Ground-state bootstrap of a double well coupled to a harmonic mode

On the whole of ℝ², with ħ = 1, H = ½(p_x² + p_y²) + V and
  V = 0.5(x² − 3)² + x + 0.25y² + 3x²y².
Bound the ground energy E₀ on both sides.

Bounds, including derived ones, are rounded outwards (lower ones down, upper ones up). Widths and growth factors come from the printed numbers, and keep two significant digits.

Expanded, V = 0.5x⁴ + 3x²y² − 3x² + 0.25y² + x + 4.5. The ground state is invariant under y → −y. The partial derivatives of V are
  V_x = 2x³ + 6xy² − 6x + 1
  V_y = 6x²y + 0.5y
Stationarity, ⟨[H, O]⟩ = 0, gives
  O = xp_x: ⟨p_x²⟩ = 2⟨x⁴⟩ + 6⟨x²y²⟩ − 6⟨x²⟩ + ⟨x⟩
  O = yp_y: ⟨p_y²⟩ = 6⟨x²y²⟩ + 0.5⟨y²⟩
  O = p_x: 2⟨x³⟩ + 6⟨xy²⟩ − 6⟨x⟩ + 1 = 0
So E₀ = ⟨ε⟩, with ε = 1.5x⁴ + 9x²y² − 6x² + 0.5y² + 1.5x + 4.5.

Every state has ⟨O†O⟩ ≥ 0, and the ground state also has ⟨O†[H, O]⟩ ≥ 0, as O cannot lower its energy. For O = ∂_x + W, with a polynomial W, these are ⟨P⟩ ≥ 0 and ⟨N⟩ ≥ 0, where
  P = xV_x + W² − W_x, N = ½V_xx − 2WV_x + 0.5|∇W|², and likewise in the other variables.

From below:
  O = ∂_x + 2.1 + 0.08x − 0.71x²: P₁ = 2.5041x⁴ + 6x²y² − 0.1136x³ − 8.9756x² + 2.756x + 4.33
  O = ∂_y + 0.68y − 0.54xy: P₂ = 6.2916x²y² − 0.7344xy² + 0.9624y² + 0.54x − 0.68
  ε − 0.5P₁ − 0.5P₂ = 0.24795x⁴ + 2.8542x²y² + 0.0568x³ + 0.3672xy² − 1.5122x² + 0.0188y² − 0.148x + 2.675
This equals 0.26 + Σ vᵀGv, where the positive pivots of G's Gaussian elimination show that it is a sum of squares:
  v = (x², x, 1), G = [0.24795, 0.0284, −0.76; 0.0284, 0.0078, −0.074; −0.76, −0.074, 2.415], pivots ≈ 0.25, 0.0045, 0.048
  v = (xy, y), G = [2.8542, 0.1836; 0.1836, 0.0188], pivots ≈ 2.9, 0.0070
Hence E₀ ≥ 0.26.

From above:
  O = ∂_x + 4.2x: N₃ = −16.8x⁴ − 50.4x²y² + 53.4x² + 3y² − 8.4x + 5.82
  O = ∂_y + 2.8y: N₄ = −33.6x²y² + 3x² − 2.8y² + 4.17
  −ε − 0.091N₃ − 0.28N₄ − 0.06V_x = 0.0288x⁴ + 4.9944x²y² − 0.12x³ − 0.36xy² + 0.3006x² + 0.011y² − 0.3756x − 6.25722
This equals −6.6 + Σ vᵀGv:
  v = (x², x, 1), G = [0.0288, −0.06, 0.03; −0.06, 0.2406, −0.1878; 0.03, −0.1878, 0.34278], pivots ≈ 0.029, 0.12, 0.18
  v = (xy, y), G = [4.9944, −0.18; −0.18, 0.011], pivots ≈ 5.0, 0.0045
Hence E₀ ≤ 6.6.

Give weight 1 to x and y and weight 2 to each momentum. Both conditions, for all O up to a total weight, and stationarity, for products of two such O, form a semidefinite program in the moments. Its least and greatest ⟨H⟩ bound E₀, and its duals are checked exactly. The width between the bounds is relative to the zero-point energy, E₀ − min V ≈ 3.82.

constraints | free moments | lower | upper | width | seconds
⟨V⟩ with position moments only | 8 | −1.7719 | none | — | 0.05
weight 2, without ⟨O†[H, O]⟩ ≥ 0 | 7 | 0.36 | none | — | 0.06
weight 2 (8 operators) | 10 | 0.36 | 5.91 | 1.5 | 0.09
weight 3 (16 operators) | 20 | 2.008 | 4.93 | 0.76 | 0.1
weight 4 (30 operators) | 30 | 2.04391 | 3.74 | 0.44 | 0.5
weight 5 (50 operators) | 48 | 2.0440939 | 2.04425 | 4.1×10⁻⁵ | 1
weight 6 (80 operators) | 65 | 2.04409787 | 2.04409806 | 5.0×10⁻⁸ | 7

Trial states give E₀ ≤ 2.086 (Hartree product) and E₀ ≤ 2.04409797 (44 oscillator states a variable). The bootstrap's upper bound passes the first at weight 5.

With constraints left out at weight 5, each bound's distance from the opposite end of the best interval, [2.04409787, 2.04409797], grows by the factor in brackets:

restriction | lower | upper
momenta appear in no product | 2.032 (×3000) | 5.44 (×22000)
⟨O†[H, O]⟩ ≥ 0 only to weight 4, stationarity kept | 2.04391 (×46) | 3.74 (×11000)
⟨O†O⟩ only to weight 4 | 2.044066 (×7.9) | 2.079 (×230)
no O of weight 5 acts on x | 2.044015 (×20) | 3.68 (×11000)
no O of weight 5 acts on y | 2.044014 (×21) | 2.38 (×2200)

The same constraints bound other means. The further columns are uncertified.

mean of | certified at weight 5 | a loose optimum at weight 2, without ⟨O†[H, O]⟩ ≥ 0 | Hartree product state
x | [−1.56107, −1.56088] | −0.062 | −1.57
x² | [2.61086, 2.61100] | 3.01 | 2.63
y² | [0.13277, 0.13281] | 0.69 | 0.12
x²y² | [0.31467, 0.31470] | 0.0026 | 0.33
x⁴ | [8.43484, 8.43539] | 9.08 | 8.48
p_x² | [1.53161, 1.53190] | 0.083 | 1.57

The covariance of x² and y² is in [−0.03210, −0.03194], so they are anticorrelated. The variance of y is at least 0.132, so the dipole sum rule makes its polarizability at least 4 × 0.132² ≥ 0.069. The harmonic approximation min V + ½Σω, with min V ≈ −1.772 and ω ≈ 3.70, 4.49, gives 2.323, which is provably too high.